A moment bootstrap for the Hubbard model on the martini lattice at n = 1

Spin-½ electrons move on an infinite two-dimensional lattice with sites A, B, C and D in each cell. Each cell's bonds, with the far end's cell offset in brackets, are of two types:
  α (spokes): A–B, C–A(1,0), D–A(0,1)
  β (triangles): B–C, B–D, C–D
Each site has three bonds.

  H = −Σ_bonds t T_ij + Σ_sites U d_i,

with T_ij = Σ_σ (c†_iσ c_jσ + h.c.), n_i = n_i↑ + n_i↓ and d_i = n_i↑ n_i↓. Here t = 1 and U = 8. There is n = 1 electron per site, and e is the ground-state energy per site. Which families of operators raise the lower bound on e most?

Bounds on e are rounded outwards (lower ones down, upper ones up). Gaps and percentages come from the rounded bounds.

For any operators O_a, the matrix ⟨O_a† O_b⟩ is positive semidefinite. The expectation values (moments) of a ground state averaged over the symmetries of H obey this. So the least energy of all symmetric moments that do, and that have the given density, is a lower bound, which a sum of squares certifies. Sites are named by position, so B10 is site B of cell (1,0). The equations of motion
  [c↑(A11), H] = −[c↑(C01) + c↑(D10) + c↑(B11)] + 8 n↓(A11) c↑(A11),
  [c↑(B00), H] = −[c↑(A00) + c↑(C00) + c↑(D00)] + 8 n↓(B00) c↑(B00)
suggest which O to try.

Positive density matrices on single bonds, kept throughout, give e ≥ −1.6056. At that optimum the amplitudes g = ⟨c†_i↑ c_j↑⟩ around site A have Σg² = 3 × 0.416² ≈ 0.519, above Pauli's limit ⟨n↑⟩(1 − ⟨n↑⟩) = 0.500 × 0.500 ≈ 0.250. Operators are taken from windows: those of radius 0 to 3, counted in bonds, around the site B00 hold 1, 4, 8 and 16 sites. Taking as O every c_i and c†_i in the largest window gives −1.2237. That optimum has Σg² = 3 × 0.2477² ≈ 0.184. The site is empty, spin up, spin down or doubly occupied with probabilities 0.0328, 0.4672, 0.4672 and 0.0328, for which Cauchy–Schwarz allows 0.4672(√0.0328 + √0.0328)² ≈ 0.061, so no state has these moments. Adding b_iσ = (2n_i,−σ − 1)c_iσ gives −0.6046. With windows of radius 0, 1, 2 and 3 this bound is −1.6056, −0.7621, −0.6096 and −0.6046.

Upper bounds come from trial states. Uncorrelated sites, filled at random so as to minimize just the on-site terms, have energy 0. A Hartree–Fock state in a tripled cell (local spins up to 0.46, hardly any net spin) gives e ≤ −0.3207. Separate strips holding 17/18 of the bonds, in matrix-product states of bond dimension 120, give e ≤ −0.3696. A gap is the distance from a lower bound to −0.3696, relative to the energy 0.3696 gained over the uncorrelated sites.

Each round now tries every remaining family and keeps the best. One-site operators fill the window of radius 3, and the others that of radius 2, which has 8 bonds. Here a pair i, j is a bond; a triple i, j, k is any three connected sites; l is two bonds from i; ñ_i = n_i − 1; S is the spin. Adjoints and all spin components are included. The 4-site ρ is the density matrix of the sites A00 B00 C00 D00. A ground state also has ⟨[H, O]⟩ = 0, which is tried for number-conserving O of low degree whose equation needs no new moments. Trials above a size limit were skipped. Each entry is the rise of the rounded lower bound, in percent of the distance 0.2350 from −0.6046 to the upper bound, and 0 stands for anything under 0.05.
family | new moments at first | round 1 | round 2 | round 3 | round 4
{n_i, n_i², S_i, c†_i c_j} | 212 | 4.3 | 0 | 1.1 | kept
{c_i c_i, c_i c_j} | 67 | 0.2 | 0 | 0.7 | not tried
ñ_i c_j | 143 | 13.4 | 0.9 | not tried | not tried
S_i c_j | 168 | 52.7 | kept | kept | kept
c†_i c_j c_j | 143 | 5.1 | 0.6 | not tried | not tried
S_i S_j | 25 | 0.2 | 0 | 0 | not tried
ñ_i b_j | 143 | 11.1 | 0.1 | not tried | not tried
c†_i c_j c_k | 905 | 11.2 | 5.6 | kept | kept
ñ_i ñ_j c_k | 538 | 0 | 0 | not tried | not tried
S_i c_l | 231 | 6.3 | 5.4 | not tried | not tried
4-site ρ | 464 | 39.5 | 4.3 | not tried | not tried
⟨[H, O]⟩ = 0 | 0 | 0 | 0.2 | 0.9 | 1.1
Once c†_i c_j c_k is in, the gain from {n_i, n_i², S_i, c†_i c_j} grows from 0% to 1.1%. Once c†_i c_j c_k is in, the gain from ⟨[H, O]⟩ = 0 grows from 0.2% to 0.9%. Most of what 4-site ρ offered in round 1 is also supplied by S_i c_j. Most of what ñ_i c_j offered in round 1 is also supplied by S_i c_j.

In the ladder each row adds to those above it. The last columns are some uncertified means at one optimum. Sums and limits use their unrounded values.
added | moments | largest matrix | seconds for this solve alone | lower bound | gap | d_i on B, C and D | T_ij on α | T_ij on β | S_i·S_j on α | S_i·S_j on β | Σg² | its Cauchy–Schwarz limit
bonds only | 22 | 4 | <0.1 | −1.6056 | 334% | 0.111 | 1.664 | 1.664 | −0.583 | −0.583 | 0.519 | 0.173
c_i | 42 | 16 | <0.1 | −1.2237 | 231% | 0.033 | 0.991 | 0.991 | −0.701 | −0.701 | 0.184 | 0.061
b_i | 97 | 32 | <0.1 | −0.6046 | 64% | 0.051 | 0.687 | 0.672 | −0.519 | −0.602 | 0.089 | 0.095
S_i c_j | 265 | 48 | 0.1 | −0.4808 | 30% | 0.050 | 0.674 | 0.534 | −0.322 | −0.261 | 0.085 | 0.103
c†_i c_j c_k | 1416 | 108 | 3 | −0.4676 | 27% | 0.050 | 0.672 | 0.522 | −0.315 | −0.226 | 0.085 | 0.104
{n_i, n_i², S_i, c†_i c_j} | 1572 | 108 | 3 | −0.4651 | 26% | 0.050 | 0.669 | 0.519 | −0.313 | −0.219 | 0.084 | 0.104
⟨[H, O]⟩ = 0 | 1572 | 108 | 4 | −0.4626 | 25% | 0.052 | 0.682 | 0.534 | −0.313 | −0.218 | 0.087 | 0.112
A spin with three neighbours has Σ_j S_i·S_j ≥ −1.25. In the row 'b_i', site A holds a spin with probability 0.894, which allows −1.118, yet the sum is −1.558. The later rows respect this to 0.01 at that site.

From the bound −0.4626 after round 4, leaving out c_i costs 0.0974; S_i c_j costs 0.0758; b_i costs 0.0693; c†_i c_j c_k costs 0.0178; {n_i, n_i², S_i, c†_i c_j} costs 0.0029; ⟨[H, O]⟩ = 0 costs 0.0025.

The gap 0.0930 of the best bound splits among the terms of H by the difference of their uncertified means:
term | coefficient per site | mean in the bound | in the best trial state | part of the gap
d_i on A | 2 | 0.06890 | 0.04636 | −0.0451
d_i on B, C and D | 6 | 0.05188 | 0.03979 | −0.0725
T_ij on α bonds | −0.75 | 0.68156 | 0.50542 | 0.1321
T_ij on β bonds | −0.75 | 0.53404 | 0.42944 | 0.0785

Result: −0.4626 ≤ e ≤ −0.3696, a gap of 25%. The best mean-field energy found, −0.3207, is too high by 0.0489 to 0.1419.